The anatomy of a DQG certificate for HSiO with Si–O at 1.8 Å, (9e, 8o)

The model geometry is Cs, with these bond lengths in Å: Si–O 1.54; Si–H 1.54. Angle: H–Si–O 119°. From there Si–O is set to 1.8 Å, the pieces moving rigidly. H is the Coulomb Hamiltonian of 9 electrons in the 8 natural orbitals of a ²A′ CASSCF/cc-pVDZ solution, with 7 inner orbitals (6 a′, 1 a″) kept full. This finite model is defined by its integrals in double precision, and its lower bounds say nothing about the continuum.

Orbitals (Cs labels; main atomic weights; outer means beyond the valence shells):
1 (a′): σ(Si–H); H 1s 45%, Si 3s 36%
2 (a′): σ(Si–O); O 2p 78%, Si 3p 15%
3 (a′): in-plane π(Si–O); O 2p 60%, Si 3p 21%
4 (a″): π(Si–O); O 2p 77%, Si 3p 22%
5 (a′): mixed; Si 3p 35%, O 2p 30%, Si 3s 23%
6 (a″): π*(Si–O); Si 3p 68%, O 2p 21%, non-valence 11%
7 (a′): σ*(Si–O); Si 3p 48%, O 2p 20%, non-valence 13%
8 (a′): partly outer

The determinant Φ with occupations |22221000⟩ and unpaired spins up lies at −364.2464 hartree. E is H's lowest doublet eigenvalue, in millihartree (mEh) from there, and −E will be called the correlation energy. Which spin and symmetry blocks of the D, Q and G conditions carry the lower bound, and which squares hold its slack?

Energy bounds are rounded outwards (lower ones down, upper ones up). The gaps and percentages that follow come from the printed numbers, except the channels' shares in Φ and Ψ, which are rounded to add up to 100%.

⟨H⟩ is linear in the one- and two-electron density matrices (the moments), so its minimum under conditions that every state obeys is a lower bound, here certified in interval arithmetic. The minimizing moments are called the optimum. With annihilators a, occupations n = a†a and their total N, ⟨B†B⟩ ≥ 0 for any linear combination B of monomials aa (D), a†a† (Q) or a†a (G). For aaa (T1) or a†aa (T2), the three-electron terms cancel in ⟨B†B + BB†⟩ ≥ 0. T2′ is ⟨B†B + CC†⟩ ≥ 0, where C is of type a†aa and B adds single annihilators to it. The moments are averaged over the doublet (Φ's and Ψ's below, too), and obey the sum rules ⟨S²⟩ = 3/4 and ⟨X(N − 9)⟩ = 0 for X = 1 or a†a. So the 9 electrons form 12 singlet and 24 triplet pairs, and the 7 holes 15/2 and 27/2. The singlet operators are P(p,q) = (a_p↑a_q↓ + a_q↑a_p↓)/√2, P(p,p) = a_p↑a_p↓ and C(p,q) = (a†_p↑a_q↑ + a†_p↓a_q↓)/√2, and the triplets are represented by R(p,q) = a_p↑a_q↑ and M(p,q) = a†_p↑a_q↓. Each condition thus splits into a singlet and a triplet channel, which are matrices with a row for each operator.

Full CI (1,204 ²A′ functions) gives a state Ψ with the leading weights |22221000⟩ 0.904, |22201200⟩ 0.018, |22112100⟩ 0.016, |21211110⟩ 0.011, |20221020⟩ 0.0055, |21122010⟩ 0.0044 and occupations 1.997, 1.955, 1.944, 1.914, 1.022, 0.088, 0.051, 0.030. Ψ proves E ≤ −153.302 and is numerically exact, so a lower bound's gap to that is its own slack. DQG gives E ≥ −176.0 in 0.3 s, a gap of 22.698 mEh, or 15% of the correlation energy.

The multipliers found write H − L = Σ w B†B, with L the bound and w ≥ 0 in mEh, up to the sum rules and the spin average. So in Φ the squares add up to −L = 176 mEh. These are the largest, with the leading terms of each normalized B (all such details are uncertified).
block | terms of B that annihilate Φ | its other terms | w | ⟨B†B⟩ in Φ | product
G singlet A′ | 0.48 C(2,7) + 0.41 C(4,6) − 0.30 C(3,5) + … | 0.26 C(1,1) + 0.19 C(6,4) − 0.18 C(5,3) − 0.16 C(2,2) + 0.13 C(5,5) + … | 1517 | 0.087 | 132
G triplet A′ | 0.50 M(2,7) − 0.33 M(3,8) + 0.32 M(4,6) + … | −0.09 M(6,4) − 0.08 M(7,2) + 0.06 M(5,3) + 0.04 M(8,3) + 0.04 M(5,5) + … | 427 | 0.021 | 8.97
D singlet A′ | 0.68 P(8,8) + 0.56 P(7,7) + 0.34 P(6,6) + … | 0.09 P(3,3) + 0.09 P(2,2) + 0.07 P(4,4) + 0.04 P(1,1) − 0.02 P(2,5) + … | 215 | 0.024 | 5.16
Q singlet A′ | 0.59 P†(1,5) − 0.41 P†(1,3) − 0.31 P†(5,5) + … | −0.09 P†(6,6) − 0.06 P†(5,7) − 0.05 P†(7,7) + 0.03 P†(7,8) − 0.03 P†(8,8) + … | 279 | 0.014 | 3.91
That is 85% of the sum.

In Ψ they add up to the gap, and the bound would be exact if every B annihilated Ψ. These are the largest there.
block | terms of B that annihilate Φ | its other terms | w | ⟨B†B⟩ in Ψ | product
G singlet A′ | 0.48 C(2,7) + 0.41 C(4,6) − 0.30 C(3,5) + … | 0.26 C(1,1) + 0.19 C(6,4) − 0.18 C(5,3) − 0.16 C(2,2) + 0.13 C(5,5) + … | 1517 | 0.0020 | 3.03
G triplet A′ | 0.46 M(3,8) − 0.42 M(8,8) − 0.39 M(7,7) + … | −0.04 M(5,3) − 0.04 M(5,5) − 0.04 M(8,3) + 0.03 M(7,2) + 0.03 M(7,3) + … | 344 | 0.0037 | 1.27
Q singlet A′ | 0.59 P†(1,5) − 0.41 P†(1,3) − 0.31 P†(5,5) + … | −0.09 P†(6,6) − 0.06 P†(5,7) − 0.05 P†(7,7) + 0.03 P†(7,8) − 0.03 P†(8,8) + … | 279 | 0.0040 | 1.12
G triplet A′ | 0.50 M(2,7) − 0.33 M(3,8) + 0.32 M(4,6) + … | −0.09 M(6,4) − 0.08 M(7,2) + 0.06 M(5,3) + 0.04 M(8,3) + 0.04 M(5,5) + … | 427 | 0.0021 | 0.897
That is 28% of the sum.

Each channel's share of those two sums, over all its squares before rounding, and the bound without it:
channel | rows | in Φ | in Ψ | E ≥ without it | factor on the gap
D singlet | 36 | 4% | 8% | −180.6 | ×1.20
D triplet | 28 | < 1% | 5% | −179.0 | ×1.13
Q singlet | 36 | 8% | 17% | −200.7 | ×2.09
Q triplet | 28 | < 1% | 2% | −176.6 | ×1.03
G singlet | 64 | 79% | 47% | −1097 | ×41.6
G triplet | 64 | 9% | 21% | −184.9 | ×1.39

Without the G singlet, the optimum violates G, for example on orbitals 7 [σ*(Si–O)] and 8 [partly outer]. Take B₁ = a†₈↑a₇↑ and B₂ = a†₈↓a₇↓.
rounded mean of | Ψ | optimum
B₁†B₁ = n₇↑(1−n₈↑) = n₇↑ − n₇↑n₈↑ | 0.024 | −0.010
B₂†B₂ = n₇↓(1−n₈↓) = n₇↓ − n₇↓n₈↓ | 0.024 | −0.010
B₁†B₂ = a†₇↑a₈↑a†₈↓a₇↓ = −a†₇↑a†₈↓a₈↑a₇↓ | 0.002 | −0.060
The last column's −0.010 for B₁ is already impossible, and the cross term makes it worse. For B = B₁ + B₂, ⟨B†B⟩ = −0.010 − 0.010 − 2×0.060 = −0.140, against 0.052 in Ψ.

Without the Q singlet, the optimum violates Q, for example on orbitals 3 [in-plane π(Si–O)] and 5 [mixed]. Take B₁ = a†₃↑a†₃↓ and B₂ = a†₅↑a†₅↓.
rounded mean of | Ψ | optimum
B₁†B₁ = (1−n₃↑)(1−n₃↓) = 1 − n₃↑ − n₃↓ + n₃↑n₃↓ | 0.007 | 0.009
B₂†B₂ = (1−n₅↑)(1−n₅↓) = 1 − n₅↑ − n₅↓ + n₅↑n₅↓ | 0.005 | −0.039
B₁†B₂ = a₃↓a₃↑a†₅↑a†₅↓ = a†₅↑a†₅↓a₃↓a₃↑ | −0.002 | −0.118
The last column's −0.039 for B₂ is already impossible, and the cross term makes it worse. For B = B₁ + B₂, ⟨B†B⟩ = 0.009 − 0.039 − 2×0.118 = −0.266, against 0.008 in Ψ.

Without the G triplet, the optimum violates G, for example on orbitals 6 [π*(Si–O)], 7 [σ*(Si–O)] and 8 [partly outer]. Take B₁ = a†₆↑a₆↓, B₂ = a†₇↑a₇↓ and B₃ = a†₈↑a₈↓.
rounded mean of | Ψ | optimum
B₁†B₁ = (1−n₆↑)n₆↓ = n₆↓ − n₆↑n₆↓ | 0.0202 | 0.0113
B₂†B₂ = (1−n₇↑)n₇↓ = n₇↓ − n₇↑n₇↓ | 0.0156 | 0.0084
B₃†B₃ = (1−n₈↑)n₈↓ = n₈↓ − n₈↑n₈↓ | 0.0109 | 0.0033
B₁†B₂ = a†₆↓a₆↑a†₇↑a₇↓ = a†₆↓a†₇↑a₇↓a₆↑ | −0.0037 | −0.0062
B₁†B₃ = a†₆↓a₆↑a†₈↑a₈↓ = a†₆↓a†₈↑a₈↓a₆↑ | −0.0016 | −0.0046
B₂†B₃ = a†₇↓a₇↑a†₈↑a₈↓ = a†₇↓a†₈↑a₈↓a₇↑ | −0.0015 | −0.0053
For B = B₁ + B₂ + B₃, the last column gives ⟨B†B⟩ = 0.0113 + 0.0084 + 0.0033 − 2×0.0062 − 2×0.0046 − 2×0.0053 = −0.0092, against 0.0331 in Ψ.

Without the D singlet, the optimum violates D, for example on orbitals 4 [π(Si–O)], 5 [mixed] and 6 [π*(Si–O)]. Take B₁ = a₄↓a₄↑, B₂ = a₅↓a₅↑ and B₃ = a₆↓a₆↑.
rounded mean of | Ψ | optimum
B₁†B₁ = n₄↑n₄↓ | 0.937 | 0.903
B₂†B₂ = n₅↑n₅↓ | 0.027 | 0.095
B₃†B₃ = n₆↑n₆↓ | 0.024 | 0.032
B₁†B₂ = a†₄↑a†₄↓a₅↓a₅↑ | −0.001 | 0.010
B₁†B₃ = a†₄↑a†₄↓a₆↓a₆↑ | −0.137 | −0.154
B₂†B₃ = a†₅↑a†₅↓a₆↓a₆↑ | 0.000 | −0.049
For B = B₁ + 2B₂ + 5B₃, the last column gives ⟨B†B⟩ = 0.903 + 4×0.095 + 25×0.032 + 4×0.010 − 10×0.154 − 20×0.049 = −0.397, against 0.271 in Ψ.

Without the D triplet, the optimum violates D, for example on orbitals 4 [π(Si–O)] and 6 [π*(Si–O)]. For B = a₆↑a₄↑, B†B = n₄↑n₆↑ has the mean 0.003 in Ψ, but −0.003 in that optimum.

Dropping a single symmetry block of G gives these lower bounds, and factors on the gap.
symmetry | rows | singlet | triplet
A′ | 40 | −1093 (×41.4) | −184.3 (×1.37)
A″ | 24 | −185.4 (×1.41) | −176.5 (×1.02)

Adding three-index channels to DQG, one at a time:
added | rows | E ≥ | gap closed | seconds
T1 doublet | 168 | −165.33 | 47% | 0.5
T1 quartet | 56 | −172.30 | 16% | 0.3
T2′ doublet | 520 | −155.073 | 92% | 3.4
T2′ quartet | 224 | −165.92 | 44% | 0.6
all four | 968 | −155.054 | 92% | 4.2